Finite-size gap criteria for an AKLT chain with biaxial anisotropy

On an infinite chain with the Cartesian spin-1 states |x⟩, |y⟩, |z⟩, Ω has amplitudes ⋯A(s₁)A(s₂)⋯, where
A(x) = [[0,2], [2,0]]
A(y) = [[0,4], [−4,0]]
A(z) = [[5,0], [0,−5]]
In H = Σhᵢ, each h projects 2 adjacent sites on the kernel of their density matrix in Ω. Bound the bulk gap Δ.

All bounds are rounded outwards (lower ones down, upper ones up). The percentage width comes from the printed bounds, as does the factor after “at least”, which is rounded down.

The entries of A(s₁)A(s₂) give the 2-site states that occur in Ω:
(1,1): 4|xx⟩ − 8|xy⟩ + 8|yx⟩ − 16|yy⟩ + 25|zz⟩
(1,2): −10|xz⟩ − 20|yz⟩ + 10|zx⟩ + 20|zy⟩
(2,1): 10|xz⟩ − 20|yz⟩ − 10|zx⟩ + 20|zy⟩
(2,2): 4|xx⟩ + 8|xy⟩ − 8|yx⟩ − 16|yy⟩ + 25|zz⟩
They span 4 of 9 dimensions. Products of length 2 span all 2×2 matrices and 3 sites have exactly 4 zero-energy states. So on any longer stretch those differ only by their end indices, and Ω is the infinite chain's only one. The range of h is the orthogonal complement, spanned by these vectors:
4|xx⟩ + |yy⟩; |xx⟩ − 6|yy⟩ − 4|zz⟩
|xy⟩ + |yx⟩
|xz⟩ + |zx⟩
|yz⟩ + |zy⟩

H² is H plus anticommutators, and only those of overlapping terms can be negative. Projectors obey {h₁,h₂} ≥ −c(h₁ + h₂), where c² is the largest eigenvalue x < 1 of h₁h₂. Its distinct blocks with such an x above 0:
On the 7 states connected to |xxx⟩ h₁ and h₂ have ranks 4 and 4; (3218436x − 748225)(4x − 1)(x − 1)² = 0; x = 1/4
On the 7 states connected to |xxy⟩ h₁ and h₂ have ranks 4 and 4; (3218436x − 148225)(4x − 1)(x − 1)² = 0; x = 1/4
On the 7 states connected to |xxz⟩ h₁ and h₂ have ranks 4 and 4; (3218436x − 124609)(4x − 1)(x − 1)² = 0; x = 1/4
On the 6 states connected to |xyz⟩ h₁ and h₂ have ranks 3 and 3; (4x − 1)²(x − 1) = 0; x = 1/4
So c ≤ 1/2: H² ≥ (1 − 2c)H just fails.

Finite-size criteria. Let εₘ be the least nonzero level of m consecutive terms. Here ε₆ ≥ 0.1154, so for weights wⱼ the translates of (Σwⱼhⱼ)² sum to at least ε₆(Σwⱼ)²H/6, by Cauchy–Schwarz. That sum counts the products of terms n apart with weight qₙ = Σwⱼwⱼ₊ₙ. Compared with q₁H², it lacks only products of commuting terms, which are ≥ 0, and h² = h bounds its excess.
Knabe's flat weights: w = (1, 1, 1, 1, 1, 1), q = (6, 5, 4, 3, 2, 1), so 5H² + H ≥ (6²/6)·0.1154H, which is empty unless ε₆ > 1/6.
Gosset and Mozgunov's j(m + 1 − j): w = (3, 5, 6, 6, 5, 3), q = (140, 126, 96, 61, 30, 9), so 126H² + 14H ≥ (28²/6)·0.1154H, and Δ ≥ 0.00856.

The transfer map E(X) = ΣA(s)XA(s)ᵀ is [[25,20], [20,25]] on X₁₁,X₂₂ and [[−25,−12], [−12,−25]] on X₁₂,X₂₁. From (x + 37)(x + 13)(x − 5)(x − 45) = 0 its top eigenvalue is λ = 45, with left eigenvector L = diag(1, 1) and right R = diag(1, 1). The next in modulus is −37, so the correlation length is 5.11.

One site has density matrix [[4,0,0], [0,16,0], [0,0,25]]/45. A single mode Σₓe^(ikx)(Oₓ − ⟨O⟩)Ω is orthogonal to Ω, so Δ is at most its energy f/S, where f and S are the Fourier sums over all x of ⟨O₀†HOₓ⟩ and of the connected Cₓ = ⟨O₀†Oₓ⟩. Leaving out each O that repeats a bound:
O | ⟨O⟩ | C₀, C₁, C₂ | f | k | S | Δ ≤
|x⟩⟨x| | 4/45 | 164/2025, 0, 0 | 0.09651 − 0.06547 cos k | 0 | 164/2025 | 0.384
|x⟩⟨y| | 0 | 16/45, −64/2025, −64/18225 | 28048/72657 − (241936/1816425) cos k | 0 | 64/225 | 8/9
|x⟩⟨z| | 0 | 5/9, −4/81, 52/3645 | 0.603 + 0.0141 cos k | π | 25/36 | 0.849
|y⟩⟨y| | 16/45 | 464/2025, 0, 0 | 0.410 − 0.0485 cos k | 0 | 464/2025 | 1.58
|y⟩⟨z| | 0 | 5/9, −16/81, 592/3645 | 0.640 − 0.0231 cos k | π | 25/9 | 0.239
|z⟩⟨x| | 0 | 4/45, −4/81, 52/3645 | 0.0695 − 0.0537 cos k | π | 41/180 | 0.541
|z⟩⟨y| | 0 | 16/45, −16/81, 592/3645 | 0.278 − 0.0250 cos k | π | 116/45 | 0.118
|z⟩⟨z| | 5/9 | 20/81, 0, 0 | 0.434 − 0.0597 cos k | 0 | 20/81 | 1.52
Optimizing a plane wave of one tensor B that replaces the A's on 1, 2, 3, 4, 5 sites (8, 24, 72, 216, 648 parameters, 3 s) gives Δ ≤ 0.01883, 0.018813, 0.018812, 0.018812, 0.018812 at k = π.

The lower bounds from each length follow, except Knabe's, which is never positive. A semidefinite program also finds a γ for which H² − γH splits into positive m-term pieces and positive distant products, so Δ ≥ γ.
m | largest matrix | εₘ ≥ | Gosset–Mozgunov | unknowns in the program | γ | seconds
2 | 7 | 1/2 | none | 6 | none | 0.02
3 | 21 | 0.3027 | 3/800 | 78 | 0.0150 | 0.07
4 | 61 | 0.2045 | 3/560 | 780 | 0.01824 | 0.7
5 | 183 | 0.1493 | 0.00704 | 7260 | 0.018724 | 69
6 | 547 | 0.1154 | 0.00856 | – | not run | 0.9

So 0.018724 ≤ Δ ≤ 0.018812, a width of 0.47% of the upper bound. The level ε₆ exceeds Δ by a factor of at least 6.1.

Multiplying A(x) by t and rebuilding h gives these brackets, from γ on 4 terms and B on 4 sites:
t | correlation length | Δ
1/3 | 46.1 | 0.000224 to 0.000235
1/2 | 20.5 | 0.00113 to 0.00119
1 | 5.11 | 0.0182 to 0.0189
2 | 1.21 | 0.236 to 0.244
3 | 1.86 | 0.122 to 0.125